A particle in a wavy disc with the harmonics 2, 3 and 6

A hard wall follows (ρ cos t, ρ sin t), with ρ = 1 + 0.1 cos 2t + 0.15 cos 3t + 0.02 cos 6t. Bound the lowest eigenvalue λ of the continuum −∇² inside.

Bounds, including those on the sums u and v, are rounded outwards (lower ones down, upper ones up). Percentages come from the printed bounds.

The area is 1.01645π, so Faber–Krahn gives λ ≥ 5.689. In polar coordinates, these two sums solve −∇²ψ = k²ψ exactly, for k = 2.45 and 2.54:

u = J₀(2.45r) − 0.06 J₁(2.45r) cos θ + 0.29 J₂(2.45r) cos 2θ + 0.91 J₃(2.45r) cos 3θ − 0.1 J₄(2.45r) cos 4θ − 1.7 J₅(2.45r) cos 5θ − 1.7 J₆(2.45r) cos 6θ
v = J₀(2.54r) − 0.08 J₁(2.54r) cos θ + 0.31 J₂(2.54r) cos 2θ + 0.8 J₃(2.54r) cos 3θ − 0.23 J₄(2.54r) cos 4θ − 1.4 J₅(2.54r) cos 5θ − 1.1 J₆(2.54r) cos 6θ

Along the part of the wall that symmetry doesn't repeat, with each term rounded to three decimals and left out if that gives zero:

t | r | u on the wall | v on the wall
0° | 1.270 | −0.295 − 0.018 + 0.141 + 0.299 − 0.015 − 0.085 − 0.024 = 0.003 | −0.327 − 0.020 + 0.150 + 0.278 − 0.038 − 0.081 − 0.018 = −0.056
15° | 1.193 | −0.232 − 0.021 + 0.122 + 0.190 − 0.006 − 0.017 = 0.036 | −0.270 − 0.025 + 0.131 + 0.178 − 0.016 − 0.016 = −0.018
30° | 1.030 | −0.060 − 0.026 + 0.065 + 0.004 + 0.030 + 0.008 = 0.021 | −0.104 − 0.032 + 0.071 + 0.010 + 0.029 + 0.006 = −0.020
45° | 0.894 | 0.116 − 0.024 − 0.103 + 0.005 + 0.013 = 0.007 | 0.071 − 0.031 − 0.099 + 0.012 + 0.013 = −0.034
60° | 0.820 | 0.219 − 0.017 − 0.051 − 0.119 + 0.002 − 0.006 − 0.002 = 0.026 | 0.176 − 0.023 − 0.057 − 0.114 + 0.005 − 0.006 − 0.002 = −0.021
75° | 0.807 | 0.237 − 0.009 − 0.087 − 0.081 − 0.002 − 0.011 = 0.047 | 0.195 − 0.012 − 0.098 − 0.078 − 0.004 − 0.011 = −0.008
90° | 0.880 | 0.135 − 0.112 − 0.004 + 0.003 = 0.022 | 0.091 − 0.125 − 0.012 + 0.002 = −0.044
105° | 1.019 | −0.047 + 0.008 − 0.112 + 0.139 − 0.004 + 0.032 = 0.016 | −0.092 + 0.010 − 0.123 + 0.132 − 0.010 + 0.031 = −0.052
120° | 1.120 | −0.162 + 0.013 − 0.069 + 0.239 + 0.005 + 0.025 − 0.012 = 0.039 | −0.203 + 0.016 − 0.074 + 0.225 + 0.013 + 0.024 − 0.009 = −0.008
135° | 1.106 | −0.147 + 0.019 + 0.165 + 0.010 − 0.033 = 0.014 | −0.189 + 0.023 + 0.155 + 0.025 − 0.032 = −0.018
150° | 1.030 | −0.060 + 0.026 + 0.065 + 0.004 − 0.030 + 0.008 = 0.013 | −0.104 + 0.032 + 0.071 + 0.010 − 0.029 + 0.006 = −0.014
165° | 0.981 | 0.001 + 0.030 + 0.108 − 0.128 − 0.003 + 0.007 = 0.015 | −0.044 + 0.039 + 0.119 − 0.122 − 0.008 + 0.007 = −0.009
180° | 0.970 | 0.015 + 0.032 + 0.124 − 0.176 − 0.006 + 0.026 − 0.005 = 0.010 | −0.030 + 0.040 + 0.137 − 0.168 − 0.016 + 0.026 − 0.004 = −0.015

A fine grid with a bound on the second derivative proves u ≥ 0.0030 and v ≤ −0.0067 on the whole wall. As v(0) = 1, a nodal domain of v lies inside, so λ ≤ 2.54² = 6.4516. If u were negative somewhere inside, that nodal domain would have the level 2.45², and so by Faber–Krahn an area of at least 0.9634π. For r ≤ 0.25, |Jₘ(x)| ≤ (x/2)ᵐ/m! gives u ≥ J₀(0.6125) − 0.037 > 0. The remaining area 0.95395π is too small. So u is positive, and by Barta λ ≥ 2.45² = 6.0025. Linear programs for the coefficients, which must leave a margin for the gaps in the grid, give:

highest order | lower | upper | gap/upper | time
0 | 3.58 | 8.96 | 60% | 0.2 s
1 | 4.13 | 8.12 | 49% | 0.3 s
2 | 4.28 | 7.79 | 45% | 0.3 s
4 | 5.87 | 6.57 | 11% | 0.5 s
7 | 6.10 | 6.34 | 3.8% | 0.8 s
11 | 6.171 | 6.260 | 1.4% | 1.3 s
17 | 6.203 | 6.227 | 0.39% | 1.3 s

The best lower bound, 6.203, beats Faber–Krahn by 9.0%.